Thermal magnetization of the spin-½ transverse-field Ising ferromagnet on the prismatic pentagonal lattice at T = 8

The infinite prismatic pentagonal lattice has sites A, B and C in each cell (x,y). The bonds are A–B, A–B(−1,0), A–C(0,−1), B–C, C–C(1,0) and their translates, where a bare letter means cell 0. Each site has Pauli matrices X, Y, Z, and H is the sum of −XᵢXⱼ over bonds and −(1/2) Zᵢ over sites. Bound ⟨Z₁⟩, where spin 1 is on A, in any equilibrium state at temperature T = 8 that has all of H's symmetries.

Bounds are rounded outwards (lower ones down, upper ones up), unless marked "about". Gaps come from the printed numbers.

In equilibrium no local operator a can lower the free energy, which gives the energy–entropy balance ⟨a†[H,a]⟩/T ≥ ⟨a†a⟩ ln(⟨a†a⟩/⟨aa†⟩). The right side is convex, and so at least its tangent (1 + t)⟨a†a⟩ − c⟨aa†⟩ whenever c ≥ eᵗ.

Number the nearby sites 2 = B, 3 = B(−1,0), 4 = C(0,−1), 5 = A(1,0), 6 = C. Then [H, X₁] = −iY₁ and [H, Z₁] = 2iY₁X₂ + 2iY₁X₃ + 2iY₁X₄, and so on. Symmetry, with complex conjugation, reduces the averages needed below to m₁ = ⟨Z₁⟩, m₂ = ⟨X₁X₂⟩, m₃ = ⟨X₁X₄⟩, m₄ = ⟨Y₁Y₂⟩, m₅ = ⟨Z₁X₂X₃⟩, m₆ = ⟨Z₁X₂X₄⟩, m₇ = ⟨X₂X₃⟩ and m₈ = ⟨X₂X₄⟩. Each inequality is scaled to whole numbers.

For a lower bound:
a = X₁X₂ has ⟨a†a⟩ = 1, ⟨aa†⟩ = 1 and ⟨a†[H,a]⟩ = 2m₁, and with t = 0, c = 1 gives m₁ ≥ 0.
So m₁ ≥ 0.

For an upper bound:
a = X₂ − iY₂ has ⟨a†a⟩ = 2 + 2m₁, ⟨aa†⟩ = 2 − 2m₁ and ⟨a†[H,a]⟩ = 2 + 2m₁ + 4m₂ + 2m₃, and with t = 1/4, c = 9/7 gives 9 − 135m₁ + 14m₂ + 7m₃ ≥ 0.
a = X₂ − iY₂ − X₁Z₂ has ⟨a†a⟩ = 3 + 2m₁ + 2m₂, ⟨aa†⟩ = 3 − 2m₁ − 2m₂ and ⟨a†[H,a]⟩ = 6 + 5m₁ + 9m₂ + 4m₃ + m₄ + 2m₅ + 2m₆ + 4m₇ + 4m₈, and with t = 1/2, c = 5/3 gives 30 − 137m₁ − 125m₂ + 12m₃ + 3m₄ + 6m₅ + 6m₆ + 12m₇ + 12m₈ ≥ 0.
Added with weights 9, 1, these make 111 − 1352m₁ + m₂ + 75m₃ + 3m₄ + 6m₅ + 6m₆ + 12m₇ + 12m₈ ≥ 0. As no m exceeds 1 in size, m₁ ≤ 113/676, about 0.167.

Imposing this for every a on k connected sites, at 12 equally spaced t up to ±0.55, with stationarity and positive density matrices on k + 1 sites, is a semidefinite program. Gaps are relative to the last interval's midpoint, 0.0625.
k | shapes of k sites | unknown averages | m₁ ≥ | m₁ ≤ | gap | time
1 | 2 | 11 | 0.032 | 0.111 | 126% | 0.1 s
2 | 3 | 55 | 0.050 | 0.078 | 45% | 0.4 s
3 | 5 | 405 | 0.055 | 0.070 | 24% | 8 s

At k = 3, the range is [−0.802, 0.803] without the balance inequalities, [0.055, 0.093] with only the negative t, [0.047, 0.070] with only the positive t, and [0.052, 0.072] with four t up to ±0.45. Leaving out stationarity gives [0.052, 0.072]. At other temperatures, with the t spaced to suit, it is [0.015, 0.017] at T = 32, [0.029, 0.034] at T = 16, [0.095, 0.152] at T = 4 and [0.133, 0.313] at T = 2.